Bottom of the lowest band, from local energies, in a tetragonal lattice with space group P4̄b2

A particle in the infinite continuum has H = −∇² + V, where

V = −0.1 C₁ + 0.05 C₂ + 0.05 C₃
C₁ = cos z
C₂ = cos 2x sin z − cos 2y sin z
C₃ = sin 2x sin y − sin x sin 2y

The coordinates are the phases bᵢ·r of the cell's reciprocal basis, so ∇² = ∂x² + ∂y² + 0.25∂z², with energies in units of ħ²b₁²/2m. Reciprocal vectors G = (h, j, l) have integer entries, and |G|² = h² + j² + 0.25l². Bound the least energy E₀, which is measured from V's mean.

Bounds are rounded outwards (lower ones down, upper ones up). Percentages come from the printed numbers.

Term by term V ≥ −(0.1×1 + 0.05×2 + 0.05×2) = −0.3, and subdividing the cell proves V ≥ v = −0.178. To improve on E₀ ≥ −0.178, write H = (∇ + ∇S)†·(∇ + ∇S) + ε, with S real and periodic. Here ε = V + ∇²S − |∇S|² is the local energy of exp(−S). The first term is nonnegative and annihilates exp(−S), so min ε ≤ E₀ ≤ max ε (Barta).

Build S from C₁, C₂ and C₃. Each symmetrized wave C below has −∇²C = tC, so its coefficient in ∇Cᵢ·∇Cⱼ is that in CᵢCⱼ times (tᵢ + tⱼ − t)/2.

wave | t | size at most
C₁ | 0.25 | 1
C₂ | 4.25 | 2
C₃ | 5 | 2
C₄ = cos 2z | 1 | 1
C₅ = cos x cos y | 2 | 1
C₆ = cos 2x + cos 2y | 4 | 2
C₇ = cos 2x sin 2z − cos 2y sin 2z | 5 | 2
C₈ = sin 2x sin y cos z − sin x sin 2y cos z | 5.25 | 2
C₉ = sin 2x sin y sin z + sin x sin 2y sin z | 5.25 | 2
C₁₀ = cos 2x cos 2y | 8 | 1
C₁₁ = cos 2x cos 2y cos 2z | 9 | 1
C₁₂ = cos 3x cos y + cos x cos 3y | 10 | 2
C₁₃ = sin 3x sin 2y sin z + sin 2x sin 3y sin z | 13.25 | 2
C₁₄ = cos 4x + cos 4y | 16 | 2
C₁₅ = cos 4x cos 2z + cos 4y cos 2z | 17 | 2
C₁₆ = sin 4x sin y sin z + sin x sin 4y sin z | 17.25 | 2
C₁₇ = cos 3x cos 3y | 18 | 1
C₁₈ = cos 4x cos 2y + cos 2x cos 4y | 20 | 2

C₁² = 1/2 + (1/2) C₄, so |∇C₁|² = 1/8 − (1/8) C₄
C₁C₂ = (1/2) C₇, so ∇C₁·∇C₂ = −(1/8) C₇
C₁C₃ = C₈, so ∇C₁·∇C₃ = 0
C₂² = 1/2 − (1/2) C₄ − C₁₀ + C₁₁ + (1/4) C₁₄ − (1/4) C₁₅, so |∇C₂|² = 17/8 − (15/8) C₄ − (1/4) C₁₀ − (1/4) C₁₁ − (15/16) C₁₄ + (17/16) C₁₅
C₂C₃ = (1/2) C₉ − (1/2) C₁₃ + (1/2) C₁₆, so ∇C₂·∇C₃ = C₉ + C₁₃ − 2 C₁₆
C₃² = 1/2 − (1/2) C₅ − (1/4) C₆ + (1/2) C₁₂ − (1/4) C₁₄ − (1/2) C₁₇ + (1/4) C₁₈, so |∇C₃|² = 5/2 − 2 C₅ − (3/4) C₆ + (3/4) C₁₄ + 2 C₁₇ − (5/4) C₁₈

For S = s₁C₁ + s₂C₂ + s₃C₃, ε has mean −0.125 s₁² − 2.125 s₂² − 2.5 s₃², and its terms include C₁ times −0.1 − 0.25 s₁, C₂ times 0.05 − 4.25 s₂ and C₃ times 0.05 − 5 s₃.

The coefficients −0.4, 1/85 and 0.01 would make ∇²S cancel V. Tuned for a term-by-term estimate, S = −0.4 C₁ + 0.012 C₂ + 0.01 C₃ gives
ε = −0.020556 − 0.001 C₂ + 0.02027 C₄ + 0.0002 C₅ + 0.000075 C₆ − 0.0012 C₇ − 0.00024 C₉ + 0.000036 C₁₀ + 0.000036 C₁₁ − 0.00024 C₁₃ + 0.00006 C₁₄ − 0.000153 C₁₅ + 0.00048 C₁₆ − 0.0002 C₁₇ + 0.000125 C₁₈.
The waves add up to at most 0.02789 in size, so E₀ ≥ −0.0485.

Tuned for the true minimum, S = −0.31 C₁ + 0.012 C₂ + 0.01 C₃ gives
ε = −0.0125685 − 0.0225 C₁ − 0.001 C₂ + 0.0122825 C₄ + 0.0002 C₅ + 0.000075 C₆ − 0.00093 C₇ − 0.00024 C₉ + 0.000036 C₁₀ + 0.000036 C₁₁ − 0.00024 C₁₃ + 0.00006 C₁₄ − 0.000153 C₁₅ + 0.00048 C₁₆ − 0.0002 C₁₇ + 0.000125 C₁₈.
Subdivision proves −0.0335 ≤ ε ≤ 0.023 everywhere.

Since min ε is concave in S, it can be maximized numerically, and then proved by subdivision. The listed waves join S in order of their terms' sizes in the last ε above. The shortfall is measured from the upper end of −0.0193024 ≤ E₀ ≤ −0.0193023, which Ritz's method and a Schur complement give in 419 fully symmetric functions (the ground state is positive, so it has that symmetry).

waves in S | rounded coefficients of C₁, C₂, C₃ | E₀ ≥ | relative shortfall | time
C₁, C₂ and C₃ | −0.31, 0.012, 0.010 | −0.0312 | 62% | 0.1 s
+ C₄, C₇ | −0.37, 0.012, 0.010 | −0.0226 | 17% | 0.2 s
+ C₉, C₁₃, C₁₆ | −0.37, 0.012, 0.010 | −0.0221 | 14% | 0.4 s
+ C₅, C₆, C₁₅, C₁₇, C₁₈ | −0.37, 0.012, 0.010 | −0.0217 | 12% | 2.7 s
+ C₈, C₁₀, C₁₁, C₁₂, C₁₄ | −0.37, 0.012, 0.010 | −0.0216 | 12% | 0.6 s
+ 18 more from the previous row's ε | −0.39, 0.012, 0.010 | −0.019382 | 0.41% | 1.2 s

The dual of the first row minimizes the energy over densities subject only to the uncertainty relation ⟨−∇²⟩ ≥ (1/64) ⟨C₁⟩²/⟨1/8 − (1/8) C₄⟩ and those for other mixtures of C₁, C₂ and C₃. These means are uncertified:

mean of | relaxed density | ground state
C₁ | 0.47 | 0.35
C₂ | −0.042 | −0.011
C₃ | −0.033 | −0.010
−∇² | 0.020 | 0.017

Second-order perturbation theory gives −0.1²×(1/2)/0.25 − 0.05²×(1/2)/4.25 − 0.05²×(1/2)/5 ≈ −0.02054, which is provably too low, by about 6.4% of |E₀|.